A one-dimensional cluster ABC with contact forces

The real line holds one particle A of mass 2, one particle B of mass 1 and one particle C of mass 2. H = Σpᵢ²/2mᵢ + Σgᵢⱼδ(xᵢ − xⱼ) over three pairs (ħ = 1), where g(AB) = −2, g(AC) = −1 and g(BC) = −1. Is ABC stable, and where is the bottom E of its spectrum?

Decimal bounds, including those on the margin of stability, are rounded outwards (lower ones down, upper ones up). Percentages come from the printed bounds.

A pair of reduced mass μ has the cusp exp(−κ|x|), with κ = −μg: κ(AB) = 2 × 2/3 = 4/3, κ(AC) = 1 × 1 = 1 and κ(BC) = 1 × 2/3 = 2/3. So AB is bound at −½ × 4/3 × 2 = −4/3, AC is bound at −½ × 1 × 1 = −1/2 and BC is bound at −½ × 2/3 × 1 = −1/3.

Hall–Post: the internal kinetic energy is the sum of the pairs' relative ones with weights (mᵢ + mⱼ)/5, and each weight divides that pair's energy. That gives E ≥ −(4/3)/(3/5) − (1/2)/(4/5) − (1/3)/(3/5) = −245/72 ≥ −3.4028.

Barta: E is at least the least Hψ/ψ of any positive ψ. The product ψ of the three cusps cancels every δ, and decays in each gap at the rate a = Σκ of the pairs spanning it. With vᵢ = −∂ᵢ ln ψ/mᵢ, the three orderings up to reflection have
ordering | a | v | Hψ/ψ = −Σ½mv² | probability
ABC | 7/3, 5/3 | −7/6, 2/3, 5/6 | −49/36 − 2/9 − 25/36 = −41/18 | 1/3
ACB | 7/3, 2 | −7/6, 1/6, 2 | −49/36 − 1/36 − 2 = −61/18 | 5/18
BAC | 2, 5/3 | −2, 1/6, 5/6 | −2 − 1/36 − 25/36 = −49/18 | 7/18
The least value, in ACB, proves E ≥ −61/18 ≥ −3.3889. The probabilities go as 1/Πa, and averaging gives E ≤ −149/54 ≤ −2.7592.

The v need not be a gradient. Squaring ∂ᵢ + mᵢvᵢ proves E ≥ −max Σ½mv² whenever the separation speeds of two neighbours, before and after their exchange, add up to at least −2g: 4 for AB, 2 for AC and 2 for BC. The optimum rounds to this, with v reversed and negated in mirror images.
ordering | v | Σ½mv²
ABC | −1.28, 0.62, 0.97 | 2.7715
ACB | −1.06, 0.16, 1.81 | 2.78725
BAC | −1.99, 0.11, 0.89 | 2.78425
In BAC, for instance, BA has 2.1 + 1.9 = 4 with ABC and AC has 0.78 + 1.22 = 2 with BCA. Hence E ≥ −2.78725.

For an upper bound, let the rate in a gap depend freely on the two groups that it separates: a = 2.4 for A–BC, 1.9 for B–AC and 1.8 for C–AB.
ordering | probability | v | Σ½mv² | contacts Σga
ABC | 0.3115 | −1.2, 0.6, 0.9 | 2.430 | −4.8 − 1.8 = −6.6
ACB | 0.2951 | −1.2, 0.25, 1.9 | 3.308 | −2.4 − 1.9 = −4.3
BAC | 0.3934 | −1.9, 0.05, 0.9 | 2.618 | −3.8 − 1.8 = −5.6
The unrounded entries give E ≤ −2.7651, and sums of 3, 8 and 24 such functions give −2.7690, −2.7719 and −2.7726 (0.59 s).

Against E ≤ −2.7726, relative gaps are 23% for Hall–Post, 22% for Barta and 0.32% for the unrounded v, whose bound is −2.7815 (9 ms). Uncertified, the optimum's multipliers (and the trial state) give probability 0.383 (0.385) to BAC, 0.297 (0.312) to ABC and 0.320 (0.303) to ACB, while ⟨δ⟩ is 1.52 (1.51) for AB, 1.36 (1.37) for AC and 1.16 (1.14) for BC.

Thresholds are −4/3 for C + AB, −1/2 for B + AC and −1/3 for A + BC. So ABC is stable, by at least 1.4392 and at most 1.4482, against C + AB.